Slicing a valley into transverse oscillators

A particle in two dimensions has H = −∇² + V with V = (2x² + 3)²(y − x)² (ħ²/2m = 1). E₀ is its lowest energy. Bound E₀ from below by solving for y at fixed x, and from above by a trial state.

Bounds are rounded outwards (lower ones down, upper ones up). Gaps and percentages come from the rounded numbers as printed.

At fixed x the y oscillator has energy at least 2x² + 3. So E₀ is at least the lowest level of a particle on the line, for which now V = 2x² + 3. That confines, though the valley's floor is flat. Its ground state is even, so work on x > 0. For real W(x), integrating ‖ψ′ + Wψ‖² by parts gives H = A†A + U, with A = d/dx + W and U = V + W′ − W² (W(0) = 0 leaves no boundary term). As A†A ≥ 0, E₀ ≥ inf U, and a number lies under U if the difference can be written with no negative term.

With W = ax, U = (2 − a²)x² + a + 3, and inf U is largest near a = 1.41. For W = 4x/3,
  W′ = 4/3 and W² = 16x²/9
  U = 2x²/9 + 13/3
  U − 13/3 = 2x²/9 ≥ 0
so E₀ ≥ 13/3 > 4.33.

Upper bound, in the plane. Under ψ², let x and y − κx be independent Gaussians with variances α and β, and means 0. The Gaussian has ⟨H⟩ = 1/(4α) + 1/(4β) + κ²/(4β) + β(12α² + 12α + 9) + (1 − κ)²(60α³ + 36α² + 9α), and α = 5/24, β = 1/6 and κ = 3/4 give E₀ ≤ 6/5 + 3/2 + 27/32 + 577/288 + 4585/18432 < 5.80.

So 4.33 ≤ E₀ ≤ 5.80, a gap of 26% of the zero-point energy. Numerically (uncertified) E₀ ≈ 5.704. On the same scale the lower bound misses it by 24%, and the upper by 1.7%. The problem on the line has its level near 4.414, so slicing causes 94% of the best lower bound's miss.